How a potential on C7 polarizes the rest of 4-cyanopyridine

4-Cyanopyridine, C₆H₄N₂, is the planar ring N–CH–CH–C(CN)–CH–CH, numbered 1 to 6 in that order, with C7–N8 on C4. The ring atoms lie on a circle in the yz plane, with z pointing from its centre to N1 and numbers increasing from +z towards +y, and outside bonds are radial. Its bonds, and their symmetric copies, are N1–C2 = 1.33, C2–C3 = 1.40, C3–C4 = 1.41, C4–C7 = 1.44, C7–N8 = 1.16 and C–H = 1.09 Å. Ĥ is the Coulomb Hamiltonian of 8 π electrons (46 more are frozen) in 8 orbitals: π₁² π₂² π₃² π₄² of Hartree–Fock (RHF) in cc-pVDZ, and the 4 virtual π combinations closest to the STO-3G space. Its rounded integrals define a finite-basis problem, not the continuum one. Energies are in Eh, with totals counted from E(RHF) = −338.448 Eh. The Fock levels are π₁ −0.576 (18% each on C4 and N1), π₂ −0.507 (35% on C7), π₃ −0.393 (28% on C4), π₄ −0.372 (26% each on C3 and C5), π₅ 0.141 (25% on C4), π₆ 0.198 (26% each on C2 and C6), π₇ 0.332 (31% on C7) and π₈ 0.450 (23% on C4). Percentages are uncertified weights of orbitals on atoms and, below, of vectors in excitations i → a of the RHF determinant (only the largest are listed).

ψ is the lowest of 924 ¹A₁ states (in C₂v), with energy E₀. Let O_b be the number of π electrons on atom b, in Löwdin-orthogonalized projections of the valence STO-3G functions. Adding −εO_a to Ĥ, where a is C7, changes ⟨O_b⟩ by εR_b to first order. Bound R_b, first when b is N1. Bounds are rounded outwards. Widths are taken from the printed bounds; other table entries, intermediate steps and diagnostics use unrounded values.

As an exception, the self-response's ratio to the uncoupled one comes from the printed numbers. Its range is rounded outwards.

R_b = 2⟨f|K⁻¹|g⟩, where K = Ĥ − E₀, and f and g are the parts of O_aψ and O_bψ orthogonal to ψ. An untimed diagonalization, then verified, supplies ψ and the gap in K ⪰ Δ for each symmetry in which f has a part:
symmetry | states | lowest state | Δ | f consists of | ‖f‖ | ‖g‖ | ⟨f, g⟩
¹A₁ | 923 | 16% π₃² → π₅² | 0.355 | 39% π₂ → π₇ and 21% π₂ → π₈ | 0.5922 | 0.5916 | 0.0013

For any x and y, with residuals r = f − Kx and s = g − Ky, J = ⟨f, y⟩ + ⟨x, s⟩ is off by ⟨r|K⁻¹|s⟩. As ‖2K⁻¹ − 1/Δ‖ ≤ 1/Δ, R_b lies in 2J + (⟨r, s⟩ ± ‖r‖‖s‖)/Δ (Barnsley–Robinson). With x = y = 0 this is (0.001274 ± 0.5922×0.5916)/0.355 ≈ [−0.99, 1.00]. Taking x = f/ω, with f's mean excitation energy ω = 0.647, and y likewise, gives 0.0093 + (0.0007260 ± 0.07830×0.1314)/0.355 ≈ [−0.018, 0.041]. Later rows make J stationary in larger spaces: the span of O_cψ over all atoms c, or excitations of the determinant. Widths are relative to the uncertified R_b = 0.0146.
x and y | dimension | ms | 2J | centre shift | ± | R_b | relative width | R_a
x = y = 0 | 0 | 6 | 0 | 0.004 | 0.987 | [−0.99, 1.00] | 13600% | [0.00, 1.98]
x ∝ f, y ∝ g | 1 | 8 | 0.0093 | 0.002 | 0.029 | [−0.018, 0.041] | 404% | [1.084, 1.120]
span of all O_cψ | 5 | 10 | 0.0149 | 0.0001 | 0.019 | [−0.004, 0.035] | 267% | [1.097, 1.114]
singles | 10 | 14 | 0.017 | −0.004 | 0.423 | [−0.41, 0.44] | 5820% | [0.88, 1.67]
up to doubles | 86 | 12 | 0.017 | −0.003 | 0.38 | [−0.37, 0.40] | 5270% | [0.89, 1.65]
up to triples | 298 | 13 | 0.0156 | −0.0025 | 0.0387 | [−0.026, 0.052] | 534% | [1.092, 1.166]
up to quadruples | 624 | 28 | 0.0148 | −0.0007 | 0.0244 | [−0.011, 0.039] | 342% | [1.097, 1.150]
up to quintuples | 836 | 35 | 0.01461 | −0.00013 | 0.00064 | [0.0138, 0.0152] | 9.6% | [1.10580, 1.10680]

2J is no bound off the diagonal: it is too high in the row 'singles' and too low in 'x ∝ f, y ∝ g'. The 5 vectors made from the correlated ψ give an interval 20 times narrower than the 86 excitations of the determinant.

For all atoms, beside the uncertified sum over uncoupled RHF orbitals:
b | bonds from C7 | ⟨f, g⟩ | uncoupled | x ∝ f, y ∝ g | span of all O_cψ | up to quintuples | first of all the trial spaces to fix the sign
C7 | 0 | 0.3507 | 1.192 | [1.084, 1.120] | [1.097, 1.114] | [1.10580, 1.10680] | x ∝ f, y ∝ g
C4 | 1 | −0.0470 | −0.047 | [−0.172, −0.098] | [−0.162, −0.121] | [−0.1417, −0.1403] | x ∝ f, y ∝ g
N8 | 1 | −0.3091 | −1.152 | [−1.046, −0.999] | [−1.037, −1.018] | [−1.0294, −1.0282] | x ∝ f, y ∝ g
C3, C5 | 2 | 0.0005 | 0.004 | [−0.019, 0.037] | [−0.007, 0.029] | [0.01040, 0.01121] | up to quintuples
C2, C6 | 3 | 0.0016 | −0.001 | [−0.014, 0.040] | [−0.005, 0.031] | [0.01328, 0.01413] | up to quintuples
N1 | 4 | 0.0013 | 0.0005 | [−0.018, 0.041] | [−0.004, 0.035] | [0.0138, 0.0152] | up to quintuples

Alternation of the sign with the number of bonds provably fails at C2. By the best bounds on R_a, the self-response is 0.92 to 0.93 times the uncoupled one.